Two-sided bounds on the ionization energies of methylenephosphorane

Methylenephosphorane, CH₅P, has the SMILES C=[PH3], whose order numbers its heavy atoms. The conformer taken has these (x, y, z) in Å and their images under x → −x: C1 (0, −0.16, 1.06), P2 (0, 0.02, −0.59), H on C1 (−0.92, 0.04, 1.60), H on P2 (0, 1.23, −1.38), H on P2 (−1.14, −0.59, −1.15). Ĥ is the Coulomb Hamiltonian of 8 electrons (18 more are frozen) in 8 orbitals: 8a′² 9a′² 3a″² 10a′² of Hartree–Fock (RHF) in cc-pVDZ, and the lowest 4 of the 6 virtual combinations closest to the STO-3G space. Its rounded integrals define a finite-basis problem, not the continuum one. Energies are in eV, with totals counted from E(RHF) = −381.417 Eh. The Fock levels are 8a′ −15.26 (48% on H), 9a′ −14.14, 3a″ −13.82 (57% on H), 10a′ −7.66 (80% on C1), 11a′ 10.49 (46% on P2), 4a″ 11.16 (52% on P2), 12a′ 11.54 and 13a′ 16.35 (42% on P2). Percentages are uncertified weights of orbitals on atoms (all H together) and, below, of vectors in excitations i → a of the RHF determinant (only the largest are listed).

ψ is the lowest of 924 ¹A′ states (in Cs). Bound the vertical ionization energies I₁ ≤ I₂ ≤ …, counted within each symmetry, to ²A′ and ²A″ states of CH₅P⁺ in the same orbitals, with trial spaces of up to n + 1 holes and n particles (1h, 2h1p, …) and sharp floors under higher levels. Bounds are rounded outwards. Widths are taken from the printed bounds; other table entries, intermediate steps and diagnostics use unrounded values.

As exceptions, the intervals for I + ε and comparisons between bounds come from the printed numbers. In the tables, the Ritz value θ₁ is an upper bound, and so is rounded up.

A converged Temple bound fixes ψ's energy at −0.6885. Counted from there, Ritz values θ_j are upper bounds on I_j. Let W be the Gram matrix of their residuals, with W₁₁ = σ₁². Let β_m be level m + 1, rounded down after an untimed diagonalization and proved by a Cholesky factorization, so that I_(m+1) ≥ β_m. If θ_m < β_m, the eigenvalues of the m×m matrix θ_j δ_jk − W_jk/√((β_m − θ_j)(β_m − θ_k)) are lower bounds on I₁ to I_m (Lehmann; Temple for m = 1).

²A′ has 1204 states, beginning with 96% 10a′ hole, 89% 9a′ hole, 82% 8a′ hole and 67% 10a′² → 11a′, and β₁ = 13.87, β₂ = 14.55 and β₃ = 18.69. The bare 10a′ hole has θ = 7.657 + 0.688, and 38% of its variance is from 2h1p terms; its largest part is 13% 8a′² 10a′ → 11a′². At 3h2p, θ₁ = 7.398, θ₂ = 13.893, W₁₁ = 0.8238, W₂₂ = 0.8827 and |W₁₂| = 0.009904. Temple gives I₁ ≥ 7.398 − 0.8238/(13.87 − 7.398) ≈ 7.27. For m = 2 the diagonal is 7.398 − 0.8238/7.152 = 7.28 and 13.893 − 0.8827/0.657 = 12.55, and the coupling 0.009904/√(7.152×0.657) = 0.00457, so I₁ ≥ 7.28 and I₂ ≥ 12.54.
space | size | ms | θ₁ | σ₁ | I₁ ≥ (m = 1) | I₁ ≥ (m = 2) | I₁ ≥ (m = 3) | I₂ without β₁ | I₃ without β₂
1h | 3 | 4 | 8.35 | 5.28 | 3.30 | – | 5.52 | [6.35, 14.83] | [8.61, 15.95]
2h1p | 39 | 3 | 7.79 | 3.90 | 5.28 | −56.74 | 6.38 | [10.73, 14.34] | [11.18, 15.01]
3h2p | 215 | 5 | 7.398 | 0.908 | 7.270 | 7.282 | 7.324 | [13.70, 13.90] | [14.30, 14.59]
4h3p | 602 | 29 | 7.386 | 0.385 | 7.363 | 7.365 | 7.372 | [13.840, 13.880] | [14.507, 14.560]
5h4p | 989 | 160 | 7.3841 | 0.0630 | 7.3834 | 7.3834 | 7.3836 | [13.8756, 13.8764] | [14.5550, 14.5561]
At 1h, m = 3 is 1.8 times as tight as Temple. At 2h1p, m = 2 is 26 times looser than Temple.

²A″ has 1148 states, beginning with 96% 3a″ hole, 74% 10a′² → 4a″, 81% 3a″ 10a′ → 11a′ and 48% 8a′ 10a′ → 4a″, and β₁ = 21.16, β₂ = 23.28 and β₃ = 24.02. The bare 3a″ hole has θ = 13.821 + 0.688, and 27% of its variance is from 2h1p terms; its largest part is 12% 8a′² 3a″ → 11a′². At 2h1p, Temple gives I₁ ≥ 14.052 − 4.156²/(21.16 − 14.052) ≈ 11.62.
space | size | ms | θ₁ | σ₁ | I₁ ≥ (m = 1) | I₁ ≥ (m = 2) | I₁ ≥ (m = 3)
1h | 1 | 2 | 14.51 | 5.41 | 10.10 | – | –
2h1p | 29 | 3 | 14.06 | 4.16 | 11.62 | −0.68 | –
3h2p | 197 | 4 | 13.58 | 1.13 | 13.41 | 13.44 | 6.93
4h3p | 574 | 23 | 13.560 | 0.441 | 13.533 | 13.539 | 13.540
5h4p | 951 | 100 | 13.5567 | 0.0766 | 13.5558 | 13.5560 | 13.5560
6h5p | 1119 | 170 | 13.5566 | 0.0147 | 13.5565 | 13.5565 | 13.5565
At 4h3p, m = 3 is 1.4 times as tight as Temple. At 3h2p, m = 3 is 39 times looser than Temple.

The best bounds, including those from β, compare with Koopmans' theorem (ε is the Fock level, as rounded) as follows, for the distinct tabulated levels enclosed to within 2 eV:
state | largest part | I | width/I | Koopmans' −ε | I + ε
1 ²A′ | 96% 10a′ hole | [7.3836, 7.3841] | 0.0068% | 7.66 | [−0.2764, −0.2759]
1 ²A″ | 96% 3a″ hole | [13.5565, 13.5566] | 0.00074% | 13.82 | [−0.2635, −0.2634]
2 ²A′ | 89% 9a′ hole | [13.8756, 13.8764] | 0.0058% | 14.14 | [−0.2644, −0.2636]
3 ²A′ | 82% 8a′ hole | [14.5550, 14.5561] | 0.0076% | 15.26 | [−0.7050, −0.7039]